Two equal rooms joined by two doors

The hard box 0 < x < 22, 0 < y < 9 has a thin hard wall at x = 11, open for 0 < y < 1 and 7 < y < 9. Bound the lowest levels of the continuum −∇².

Bounds, including those on the lowest level's shift, are rounded outwards (lower ones down, upper ones up). Gaps and the shift come from the printed numbers.

Without the wall, the first levels are 565π²/39204 = 0.1422 and 202π²/9801 = 0.20341395. With the doors shut, the first is 202π²/9801 = 0.20341395. At energy E, the mode sin qy with q = mπ/9 has κ = √(q² − E), and with unit value at the wall and zero at both ends, its slope drops there by D = 2κ coth 11κ.

Weinstein's method lowers the levels by relaxing ψ = 0 on the wall to the single condition ∫gψ dy = 0. Take g = 1 on (1.25, 6.75) and 2 on (6.75, 7), so that G = ∫g sin qy dy = [cos(5q/4) + cos(27q/4) − 2 cos(7q)]/q. At E = 0.202:

m | κ | D | G | G²/D ≤
1 | 0.283113i | −20.70 | 4.960 | −1.188
2 | 0.5342 | 1.068 | 0.423 | 0.168
3 | 0.9458 | 1.892 | −0.033 | 0.001
4 | 1.322 | 2.644 | 0.505 | 0.097
5 | 1.6865 | 3.373 | −1.000 | 0.297
6 | 2.0456 | 4.091 | 0.064 | 0.002
7 | 2.402 | 4.804 | −0.555 | 0.065
8 | 2.756 | 5.512 | −0.527 | 0.051
9 | 3.1093 | 6.219 | 0.186 | 0.006
10 | 3.4616 | 6.923 | −0.537 | 0.042

The later terms add at most 0.136, for a total of at most −0.323. A negative total means that the constraint removes the one level below E, so λ₁ ≥ 0.202. From above, let ψ solve −∇²ψ = Eψ in each room. Across the doors it is piecewise linear, with 0 at the ends and 1 at 0.5, 6 at 7.5 and 5 at 8. Its transform is F = [4 sin(q/2) − 2 sin(q) − 12 sin(7q) + 14 sin(15q/2) + 3 sin(8q)]/q². At E = 0.203:

m | κ | D | F | F²D ≤
1 | 0.2848737i | −71.38 | 2.652 | −502.0
2 | 0.5333 | 1.067 | −4.416 | 20.9
3 | 0.9453 | 1.891 | 5.903 | 65.9
4 | 1.3216 | 2.643 | −5.321 | 74.9
5 | 1.686 | 3.372 | 4.975 | 83.5
6 | 2.0454 | 4.091 | −2.567 | 27.0
7 | 2.4016 | 4.803 | 1.544 | 11.5
8 | 2.756 | 5.512 | 0.851 | 4.0
9 | 3.109 | 6.218 | −1.013 | 6.4
10 | 3.4615 | 6.923 | 2.092 | 30.3

The later terms add at most 50.4, for a total of at most −127.2. This has the sign of ∫|∇ψ|² − Eψ², so λ₁ ≤ 0.203. With several functions of each kind the sums become matrices, whose negative eigenvalues count the levels. The first row below starts afresh, with a constant g on each piece of wall and a single hat function in each door, and later rows subdivide these, most finely near the wall's tips. Levels that the first row already fixes to within 0.05% are left out.

functions g, ψ | λ₁ | λ₃ | λ₅ | λ₁'s gap/shift | time
1, 2 | 0.2019 to 0.2030 | 0.4377 to 0.4463 | 0.512 to 0.568 | 166% | 70 ms
6, 5 | 0.20263 to 0.20280 | 0.4447 to 0.4455 | 0.5655 to 0.5668 | 26% | 0.1 s
12, 11 | 0.202733 to 0.202763 | 0.4451 to 0.4453 | 0.5663 to 0.5666 | 4.5% | 0.2 s
24, 25 | 0.2027488 to 0.2027524 | 0.4451 to 0.4453 | 0.5665 to 0.5666 | 0.54% | 0.2 s

The shift of λ₁ from the shut room is 0.0006615 to 0.0006652, and the table divides by the first. This shift is also the splitting from the lowest odd state, since that ignores the doors.